Li₃He¹⁰⁺ as a trapezoid: a lower bound from the local energy, built term by term

An electron moves around these fixed nuclei, with positions (x, y, z) in bohr:
  1: charge 2 at (−0.74, 0.85, 0)
  2: charge 3 at (−0.74, −0.55, 0)
  3: charge 3 at (0.48, 1.55, 0)
  4: charge 3 at (0.48, −1.25, 0)
E is the ground-state energy. In atomic units, without the constant repulsion between the nuclei, H = −∇²/2 + V, where V is the sum over the nuclei of −(charge)/(distance from the nucleus). Write Δ for ∇².
A variational calculation with many Gaussians gives E ≈ −9.48 (computed). The task is to prove a lower bound without a basis set.

Terms that are alike share a coefficient, and are written as sums:
  Σ is over all the nuclei
  Σ_A is over nucleus 1
  Σ_B is over nucleus 2
  Σ_C is over nucleus 3
  Σ_D is over nucleus 4
  Σ_K is over the pair (1, 2), 1.4 apart
  Σ_L is over the pair (1, 3), 1.4 apart
  Σ_M is over the pair (2, 4), 1.4 apart
  Σ_N is over the pair (3, 4), 2.8 apart
Inside a sum, a is the electron's distance from the first nucleus and b from the second. So |∇a| = 1 and Δa = 2/a, and c = ∇a·∇b is the cosine of the angle between the directions to the two nuclei. Also r² = x² + y² + z².

The local energy of φ = exp(−S) is
  W = Hφ/φ = V + ΔS/2 − |∇S|²/2.
For any state ψ, integration by parts gives ⟨ψ|H − W|ψ⟩ = ∫|∇ψ − ψ∇φ/φ|²/2 ≥ 0, so E ≥ inf W (Barta's inequality). Here S must be finite inside the region. It may have cusps, but no kink across a surface, which would add a delta function to W. W is concave in the coefficients of S, so optimizing them is a convex problem with one constraint for each configuration, and only a few constraints are active. Adding a multiple of f to S changes W at the rate Δf/2 − ∇S·∇f. It can raise the best bound by at most its coefficient times the sum of these rates, weighted by the active constraints' Lagrange multipliers. Limits are for ε → 0⁺. Where W diverges, the constraint is that its leading coefficient is not negative, and the rates are those of that coefficient. The rates use the printed coefficients. Multipliers and optimized values are only computed. The multipliers add up to 1, apart from those where W diverges, and negligible ones are left out. “Proved” means that W ≥ the bound was verified for all configurations by interval arithmetic on boxes, with 1/r as a coordinate far away, and with each pole bounded through its coefficient. Proved bounds are rounded down, and the gaps and their percentages come from the bounds and E as printed.

Start with S = α Σ_A(a) + β Σ_B(a) + γ Σ_C(a) + δ Σ_D(a), a product of orbitals on all the nuclei. W's poles at the nuclei must not be negative, so α ≥ 2, β ≥ 3, γ ≥ 3 and δ ≥ 3. But far away all the ∇a are parallel, so |∇S|² tends to at least 121, and the best bound is only −121/2. S needs each cusp only near its own nucleus.

Each new term comes from a scan of simple ones, with additive constants sized from the variational calculation. Every candidate in turn is added, with all the coefficients roughly optimized, and one is picked by how close its bound comes to the computed E, with a penalty for a long formula. The other candidates shown are sampled afterwards, favouring those that gain, but leaving out any that beat it or nearly tie. Pairs of the candidates shown are tried too, though some may be skipped. A pair is kept only if it looks clearly better than those tried that include the term picked and have no tiny coefficient. The search also tries dropping a term that it added earlier. These tries are reported only when they are adopted.

Round 1. About 400 candidates are tried for a term ηf, including these:
  f = Σ_L((a − b)²/(a + b)²), Δf = Σ_L(4(a − b)/(a(a + b)²) − 4(a − b)/(b(a + b)²) + 4(1 − c)/(a + b)² − 4(a − b)²/(a(a + b)³) − 4(a − b)²/(b(a + b)³) + 12(1 + c)(a − b)²/(a + b)⁴).
  f = Σ_D(√(0.5 + a²)), Δf = Σ_D(3/√(0.5 + a²) − a²/((0.5 + a²)√(0.5 + a²))).
  f = ln(Σ_A(exp(−6a)) + Σ_B(exp(−6a)) + Σ_C(exp(−6a)) + 1.5 Σ_D(exp(−6a))).
  f = ln(Σ(1/(1 + a²))), for which, with m for the sum, ∇m = Σ((−2a/(1 + a²)²)∇a), Δm = Σ(8a²/(1 + a²)³ − 6/(1 + a²)²) and Δf = Δm/m − |∇m|²/m².
  f = x²/(0.5 + r²), Δf = 2/(0.5 + r²) − 14x²/(0.5 + r²)² + 8r²x²/(0.5 + r²)³.
  f = ln(Σ(exp(−2.5a))), for which, with m for the sum, ∇m = Σ((−2.5 exp(−2.5a))∇a), Δm = Σ((6.25 − 5/a) exp(−2.5a)) and Δf = Δm/m − |∇m|²/m².
  f = ln(Σ(1/(2 + a))), for which, with m for the sum, ∇m = Σ((−1/(2 + a)²)∇a), Δm = Σ(2/(2 + a)³ − 2/(a(2 + a)²)) and Δf = Δm/m − |∇m|²/m².
With all the coefficients optimized again:
  f | best η | bound
  Σ_L((a − b)²/(a + b)²) | −1.5 | −36.5
  Σ_D(√(0.5 + a²)) | −0.72 | −53.2
  ln(Σ_A(exp(−6a)) + Σ_B(exp(−6a)) + Σ_C(exp(−6a)) + 1.5 Σ_D(exp(−6a))) | −0.39 | −13.2
  ln(Σ(1/(1 + a²))) | no gain (meaning under about 1% of what is left to gain)
  x²/(0.5 + r²) | no gain
  ln(Σ(exp(−2.5a))) | −1.2 | −10.1
  ln(Σ(1/(2 + a))) | −25 | −11.6
Keep ln(Σ(exp(−2.5a))), so that S = α Σ_A(a) + β Σ_B(a) + γ Σ_C(a) + δ Σ_D(a) + η ln(Σ(exp(−2.5a))).
With η = −1.2, δ = 0.1, γ = 0.26, β = 0.3 and α = −0.07, E ≥ −10.08 is proved, which leaves a gap of 0.60 to the computed E.
At the optimum, the active constraints are:
  (1) (−0.14, −0.31, 0), 0.65 from nucleus 2: multiplier 0.55
  (2) (−0.986, −0.614, 0), 0.25 from nucleus 2: multiplier 0.45
  (3) (0.48 + ε, −1.25, 0), on nucleus 4: εW → δ − 2.42η − 3 (to three digits), multiplier 0.26

Round 2. About 390 candidates are tried for a term ζf, including these:
  f = Σ_M((a − b)³), Δf = Σ_M(−6a²/b + 30a + 6b²/a − 30b − 12ac + 12bc).
  f = ln(0.1 Σ_A(exp(−2.5a)) + Σ_B(exp(−2.5a)) + Σ_C(exp(−2.5a)) + Σ_D(exp(−2.5a))).
  f = ln(Σ_A(exp(−2.5a)) + 5 Σ_B(exp(−2.5a)) + Σ_C(exp(−2.5a)) + Σ_D(exp(−2.5a))).
  f = Σ_B(ln(0.5 + a²)), Δf = Σ_B(6/(0.5 + a²) − 4a²/(0.5 + a²)²).
With all the coefficients optimized again:
  f | rates at (1), (2), (3) | weighted sum | best ζ | bound
  Σ_M((a − b)³) | −4.5, 12, −5.9 | 1.4 | no gain
  ln(0.1 Σ_A(exp(−2.5a)) + Σ_B(exp(−2.5a)) + Σ_C(exp(−2.5a)) + Σ_D(exp(−2.5a))) | 1.5, −0.91, −2.4 | −0.21 | −0.89 | −9.91
  ln(Σ_A(exp(−2.5a)) + 5 Σ_B(exp(−2.5a)) + Σ_C(exp(−2.5a)) + Σ_D(exp(−2.5a))) | 1.3, −1.1, −2.2 | −0.35 | −0.64 | −9.87
  Σ_B(ln(0.5 + a²)) | −0.45, 1.8, 0 | 0.56 | 0.087 | −10.01
Keep ln(Σ_A(exp(−2.5a)) + 5 Σ_B(exp(−2.5a)) + Σ_C(exp(−2.5a)) + Σ_D(exp(−2.5a))), so that S = α Σ_A(a) + β Σ_B(a) + γ Σ_C(a) + δ Σ_D(a) + η ln(Σ(exp(−2.5a))) + ζ ln(Σ_A(exp(−2.5a)) + 5 Σ_B(exp(−2.5a)) + Σ_C(exp(−2.5a)) + Σ_D(exp(−2.5a))).
With ζ = −0.6, η = −0.65, δ = 0.13, γ = 0.23, β = 0.06 and α = −0.04, E ≥ −9.88 is proved, which leaves a gap of 0.40.
At the optimum, the active constraints are:
  (1) (−0.03, −0.25, 0), 0.77 from nucleus 2: multiplier 0.5
  (2) (−0.973, −0.592, 0), 0.24 from nucleus 2: multiplier 0.37
  (3) (0.32, −1.36, 0), 0.19 from nucleus 4: multiplier 0.13

Round 3. About 380 candidates are tried for a term κf, including these:
  f = Σ_L(ln(0.5 + ab)), Δf = Σ_L(2a/(b(0.5 + ab)) + 2b/(a(0.5 + ab)) + 2c/(0.5 + ab) − a²/(0.5 + ab)² − b²/(0.5 + ab)² − 2abc/(0.5 + ab)²).
  f = ln(0.2 Σ_A(exp(−1.5a)) + Σ_B(exp(−1.5a)) + Σ_C(exp(−1.5a)) + Σ_D(exp(−1.5a))).
  f = 1/(0.5 + r²), Δf = 8r²/(0.5 + r²)³ − 6/(0.5 + r²)².
  f = Σ_N(ln(0.5 + ab)), Δf = Σ_N(2a/(b(0.5 + ab)) + 2b/(a(0.5 + ab)) + 2c/(0.5 + ab) − a²/(0.5 + ab)² − b²/(0.5 + ab)² − 2abc/(0.5 + ab)²).
  f = Σ_N((a − b)³), Δf = Σ_N(−6a²/b + 30a + 6b²/a − 30b − 12ac + 12bc).
  f = y²/(0.05 + r²)², Δf = 2/(0.05 + r²)² − 28y²/(0.05 + r²)³ + 24r²y²/(0.05 + r²)⁴.
  f = x²y²/(0.5 + r²)³, Δf = 2x²/(0.5 + r²)³ + 2y²/(0.5 + r²)³ − 66x²y²/(0.5 + r²)⁴ + 48r²x²y²/(0.5 + r²)⁵.
With all the coefficients optimized again:
  f | rates at (1), (2), (3) | weighted sum | best κ | bound
  Σ_L(ln(0.5 + ab)) | 0.930, −1.23, −0.953 | −0.11 | −0.10 | −9.86
  ln(0.2 Σ_A(exp(−1.5a)) + Σ_B(exp(−1.5a)) + Σ_C(exp(−1.5a)) + Σ_D(exp(−1.5a))) | 0.73, −0.54, −2.7 | −0.19 | −1.4 | −9.75
  1/(0.5 + r²) | −9.9, 2.2, 0.77 | −4.0 | −0.025 | −9.83
  Σ_N(ln(0.5 + ab)) | 1.1, −2.1, 2.6 | 0.11 | no gain
  Σ_N((a − b)³) | 9.5, 5.1, −87 | −4.7 | −0.0039 | −9.86
  y²/(0.05 + r²)² | −250, 1.8, 0.35 | −120 | −0.00014 | −9.86
  x²y²/(0.5 + r²)³ | 0.38, −0.11, 0.25 | 0.18 | 0.23 | −9.84
Keep ln(0.2 Σ_A(exp(−1.5a)) + Σ_B(exp(−1.5a)) + Σ_C(exp(−1.5a)) + Σ_D(exp(−1.5a))), so that S = α Σ_A(a) + β Σ_B(a) + γ Σ_C(a) + δ Σ_D(a) + η ln(Σ(exp(−2.5a))) + ζ ln(Σ_A(exp(−2.5a)) + 5 Σ_B(exp(−2.5a)) + Σ_C(exp(−2.5a)) + Σ_D(exp(−2.5a))) + κ ln(0.2 Σ_A(exp(−1.5a)) + Σ_B(exp(−1.5a)) + Σ_C(exp(−1.5a)) + Σ_D(exp(−1.5a))).
With κ = −1.4, ζ = −0.65, η = 0.1, δ = 0.06, γ = −0.05, β = −0.09 and α = 0.18, E ≥ −9.77 is proved, which leaves a gap of 0.29.
At the optimum, the active constraints are:
  (1) (−0.38, −0.15, 0.35), 0.64 from nucleus 2: multiplier 0.55
  (2) (−0.87, −0.72, 0), 0.21 from nucleus 2: multiplier 0.34
  (3) (0.31, −1.37, 0), 0.21 from nucleus 4: multiplier 0.1
  (4) (−0.51, 0.28, 0.19), 0.64 from nucleus 1: multiplier 0.01

Round 4. The term ln(Σ(exp(−2.5a))) now adds little, as the others alone can reach −9.754.
Drop it, so that S = α Σ_A(a) + β Σ_B(a) + γ Σ_C(a) + δ Σ_D(a) + ζ ln(Σ_A(exp(−2.5a)) + 5 Σ_B(exp(−2.5a)) + Σ_C(exp(−2.5a)) + Σ_D(exp(−2.5a))) + κ ln(0.2 Σ_A(exp(−1.5a)) + Σ_B(exp(−1.5a)) + Σ_C(exp(−1.5a)) + Σ_D(exp(−1.5a))).
With κ = −1.2, ζ = −0.64, δ = 0.07, γ = −0.04, β = −0.05 and α = 0.18, E ≥ −9.76 is proved, which leaves a gap of 0.28.
At the optimum, the active constraints are:
  (1) (−0.36, −0.16, 0.32), 0.63 from nucleus 2: multiplier 0.54
  (2) (−0.89, −0.71, 0), 0.22 from nucleus 2: multiplier 0.35
  (3) (0.31, −1.37, 0), 0.21 from nucleus 4: multiplier 0.11

Round 5. About 390 candidates are tried for a term ηf, including these:
  f = Σ_M(1/(a² + b²)), Δf = Σ_M(−12/(a² + b²)² + 8a²/(a² + b²)³ + 8b²/(a² + b²)³ + 16abc/(a² + b²)³).
  f = 1/Σ(1/(0.2 + a)), for which, with m for the sum, ∇m = Σ((−1/(0.2 + a)²)∇a), Δm = Σ(2/(0.2 + a)³ − 2/(a(0.2 + a)²)) and Δf = 2|∇m|²/m³ − Δm/m².
  f = x/(0.5 + r²), Δf = 8r²x/(0.5 + r²)³ − 10x/(0.5 + r²)².
  f = Σ_M((a − b)⁴), Δf = Σ_M(8(a − b)³/a − 8(a − b)³/b + 24(1 − c)(a − b)²).
  f = ln(Σ_A(exp(−1.5a)) + Σ_B(exp(−1.5a)) + 30 Σ_C(exp(−1.5a)) + Σ_D(exp(−1.5a))).
One more from the sample is left out, because its weighted sum of rates is unreliable.
With all the coefficients optimized again:
  f | rates at (1), (2), (3) | weighted sum | best η | bound
  Σ_M(1/(a² + b²)) | 0.67, 0.79, −0.41 | 0.59 | 0.11 | −9.695
  1/Σ(1/(0.2 + a)) | −0.217, 0.113, 0.517 | −0.021 | no gain
  x/(0.5 + r²) | 0.80, −0.17, 0.85 | 0.47 | 0.028 | −9.745
  Σ_M((a − b)⁴) | 7.4, −3.3, 12 | 4.2 | 0.0061 | −9.739
  ln(Σ_A(exp(−1.5a)) + Σ_B(exp(−1.5a)) + 30 Σ_C(exp(−1.5a)) + Σ_D(exp(−1.5a))) | −1.6, 1.1, −0.77 | −0.56 | −0.073 | −9.724
Keep Σ_M(1/(a² + b²)), so that S = α Σ_A(a) + β Σ_B(a) + γ Σ_C(a) + δ Σ_D(a) + ζ ln(Σ_A(exp(−2.5a)) + 5 Σ_B(exp(−2.5a)) + Σ_C(exp(−2.5a)) + Σ_D(exp(−2.5a))) + κ ln(0.2 Σ_A(exp(−1.5a)) + Σ_B(exp(−1.5a)) + Σ_C(exp(−1.5a)) + Σ_D(exp(−1.5a))) + η Σ_M(1/(a² + b²)).
With η = 0.11, κ = −1.2, ζ = −0.6, δ = 0.15, γ = −0.05, β = 0.04 and α = 0.18, E ≥ −9.71 is proved, which leaves a gap of 0.23.
At the optimum, the active constraints are:
  (1) (−0.43, −0.08, 0.43), 0.71 from nucleus 2: multiplier 0.49
  (2) (−0.9, −0.69, 0), 0.21 from nucleus 2: multiplier 0.33
  (3) (−0.38, −0.68, 0), 0.38 from nucleus 2: multiplier 0.12
  (4) (0.28, −1.23, 0), 0.20 from nucleus 4: multiplier 0.04
  (5) (0.45, −1.38, 0), 0.13 from nucleus 4: multiplier 0.02

Round 6. About 390 candidates are tried for a term νf, including these:
  f = Σ_M((a − b)²), Δf = Σ_M(12 − 4a/b − 4b/a − 4c).
  f = Σ_K(1/(a + b)), Δf = Σ_K(−2/(a(a + b)²) − 2/(b(a + b)²) + 4(1 + c)/(a + b)³).
  f = Σ_K((a − b)²/(a + b)²), Δf = Σ_K(4(a − b)/(a(a + b)²) − 4(a − b)/(b(a + b)²) + 4(1 − c)/(a + b)² − 4(a − b)²/(a(a + b)³) − 4(a − b)²/(b(a + b)³) + 12(1 + c)(a − b)²/(a + b)⁴).
  f = Σ_M(ln(0.5 + ab)), Δf = Σ_M(2a/(b(0.5 + ab)) + 2b/(a(0.5 + ab)) + 2c/(0.5 + ab) − a²/(0.5 + ab)² − b²/(0.5 + ab)² − 2abc/(0.5 + ab)²).
  f = Σ_M(ab/(a + b)), Δf = Σ_M(2a/(b(a + b)) + 2b/(a(a + b)) + 2c/(a + b) − 2a(2 + c)/(a + b)² − 2b(2 + c)/(a + b)² + 4ab(1 + c)/(a + b)³).
  f = Σ_K(a/(a + b)), Δf = Σ_K(2/(a(a + b)) − 2(2 + c)/(a + b)² − 2a/(b(a + b)²) + 4a(1 + c)/(a + b)³).
One more from the sample is left out, because its weighted sum of rates is unreliable.
With all the coefficients optimized again:
  f | rates at (1), (2), (3), (4), (5) | weighted sum | best ν | bound
  Σ_M((a − b)²) | 2.2, −4.8, 7.6, 2.4, −13 | 0.24 | 0.025 | −9.691
  Σ_K(1/(a + b)) | 0.24, 0.73, 0.50, −0.19, 0.27 | 0.42 | 0.19 | −9.631
  Σ_K((a − b)²/(a + b)²) | 1.4, −0.36, 0.63, −0.30, 0.0015 | 0.63 | 0.040 | −9.678
  Σ_M(ln(0.5 + ab)) | −1.8, 0.94, 0.40, 3.4, 6.9 | −0.25 | −0.050 | −9.686
  Σ_M(ab/(a + b)) | −0.75, 0.65, −0.28, 1.6, 3.1 | −0.061 | −0.13 | −9.688
  Σ_K(a/(a + b)) | 0.71, −0.39, 0.037, −0.28, −0.028 | 0.21 | 0.24 | −9.657
Keep Σ_K(1/(a + b)), so that S = α Σ_A(a) + β Σ_B(a) + γ Σ_C(a) + δ Σ_D(a) + ζ ln(Σ_A(exp(−2.5a)) + 5 Σ_B(exp(−2.5a)) + Σ_C(exp(−2.5a)) + Σ_D(exp(−2.5a))) + κ ln(0.2 Σ_A(exp(−1.5a)) + Σ_B(exp(−1.5a)) + Σ_C(exp(−1.5a)) + Σ_D(exp(−1.5a))) + η Σ_M(1/(a² + b²)) + ν Σ_K(1/(a + b)).
With ν = 0.2, η = 0.11, κ = −1.27, ζ = −0.62, δ = 0.16, γ = −0.08, β = −0.052 and α = 0.29, E ≥ −9.639 is proved, which leaves a gap of 0.16.
At the optimum, the active constraints are:
  (1) (−0.45, −0.08, 0), 0.55 from nucleus 2: multiplier 0.3
  (2) (−0.89, −0.69, 0), 0.21 from nucleus 2: multiplier 0.2
  (3) (0.36, −1.59, 0), 0.36 from nucleus 4: multiplier 0.18
  (4) (−0.48, −0.14, 0.6), 0.77 from nucleus 2: multiplier 0.17
  (5) (−0.39, −0.69, 0), 0.38 from nucleus 2: multiplier 0.14
  (6) (−0.77, −0.54, 0), 0.032 from nucleus 2: multiplier 0.01

Round 7. About 390 candidates are tried for a term τf, including these:
  f = Σ_N(a/(a + b)), Δf = Σ_N(2/(a(a + b)) − 2(2 + c)/(a + b)² − 2a/(b(a + b)²) + 4a(1 + c)/(a + b)³).
  f = ln(Σ_A(exp(−2.5a)) + Σ_B(exp(−2.5a)) + 30 Σ_C(exp(−2.5a)) + Σ_D(exp(−2.5a))).
  f = y²/(0.5 + r²)², Δf = 2/(0.5 + r²)² − 28y²/(0.5 + r²)³ + 24r²y²/(0.5 + r²)⁴.
  f = Σ_N(1/(0.5 + ab)), Δf = Σ_N(−2a/(b(0.5 + ab)²) − 2b/(a(0.5 + ab)²) − 2c/(0.5 + ab)² + 2a²/(0.5 + ab)³ + 2b²/(0.5 + ab)³ + 4abc/(0.5 + ab)³).
  f = Σ_M(ln(a² + b²)), Δf = Σ_M(12/(a² + b²) − 4a²/(a² + b²)² − 4b²/(a² + b²)² − 8abc/(a² + b²)²).
  f = Σ_N(ln(a + b)), Δf = Σ_N(2/(a(a + b)) + 2/(b(a + b)) − 2(1 + c)/(a + b)²).
  f = Σ_M(a/(0.5 + b)), Δf = Σ_M(2/(a(0.5 + b)) − 2a/(b(0.5 + b)²) − 2c/(0.5 + b)² + 2a/(0.5 + b)³).
With all the coefficients optimized again:
  f | rates at (1), (2), (3), (4), (5), (6) | weighted sum | best τ | bound
  Σ_N(a/(a + b)) | 0.41, −0.094, 0.17, 0.26, −0.60, 0.37 | 0.099 | 0.43 | −9.607
  ln(Σ_A(exp(−2.5a)) + Σ_B(exp(−2.5a)) + 30 Σ_C(exp(−2.5a)) + Σ_D(exp(−2.5a))) | −0.39, −2.6, 1.8, 2.1, 0.19, −62 | −0.55 | −0.034 | −9.624
  y²/(0.5 + r²)² | 2.4, 0.19, 0.37, 1.0, −2.9, 1.2 | 0.60 | 0.015 | −9.626
  Σ_N(1/(0.5 + ab)) | −0.22, 0.44, 3.5, 0.11, −0.65, 0.53 | 0.59 | 0.014 | −9.624
  Σ_M(ln(a² + b²)) | −0.611, −0.914, −1.89, −1.74, 6.75, −2.54 | −0.083 | no gain
  Σ_N(ln(a + b)) | 0.73, −0.94, −1.2, 0.013, 0.94, −0.80 | −0.059 | −0.11 | −9.629
  Σ_M(a/(0.5 + b)) | −0.23, 0.76, 1.4, −0.56, 0.27, 14 | 0.42 | 0.032 | −9.621
Keep Σ_N(a/(a + b)), so that S = α Σ_A(a) + β Σ_B(a) + γ Σ_C(a) + δ Σ_D(a) + ζ ln(Σ_A(exp(−2.5a)) + 5 Σ_B(exp(−2.5a)) + Σ_C(exp(−2.5a)) + Σ_D(exp(−2.5a))) + κ ln(0.2 Σ_A(exp(−1.5a)) + Σ_B(exp(−1.5a)) + Σ_C(exp(−1.5a)) + Σ_D(exp(−1.5a))) + η Σ_M(1/(a² + b²)) + ν Σ_K(1/(a + b)) + τ Σ_N(a/(a + b)).
With τ = 0.4, ν = 0.23, η = 0.08, κ = −1.25, ζ = −0.615, δ = 0.19, γ = −0.1, β = 0.002 and α = 0.283, E ≥ −9.612 is proved, which leaves a gap of 0.13.

In all, S = 0.283 Σ_A(a) + 0.002 Σ_B(a) − 0.1 Σ_C(a) + 0.19 Σ_D(a) − 0.615 ln(Σ_A(exp(−2.5a)) + 5 Σ_B(exp(−2.5a)) + Σ_C(exp(−2.5a)) + Σ_D(exp(−2.5a))) − 1.25 ln(0.2 Σ_A(exp(−1.5a)) + Σ_B(exp(−1.5a)) + Σ_C(exp(−1.5a)) + Σ_D(exp(−1.5a))) + 0.08 Σ_M(1/(a² + b²)) + 0.23 Σ_K(1/(a + b)) + 0.4 Σ_N(a/(a + b))
gives E ≥ −9.612. The gap is 1.4% of the binding energy, −E.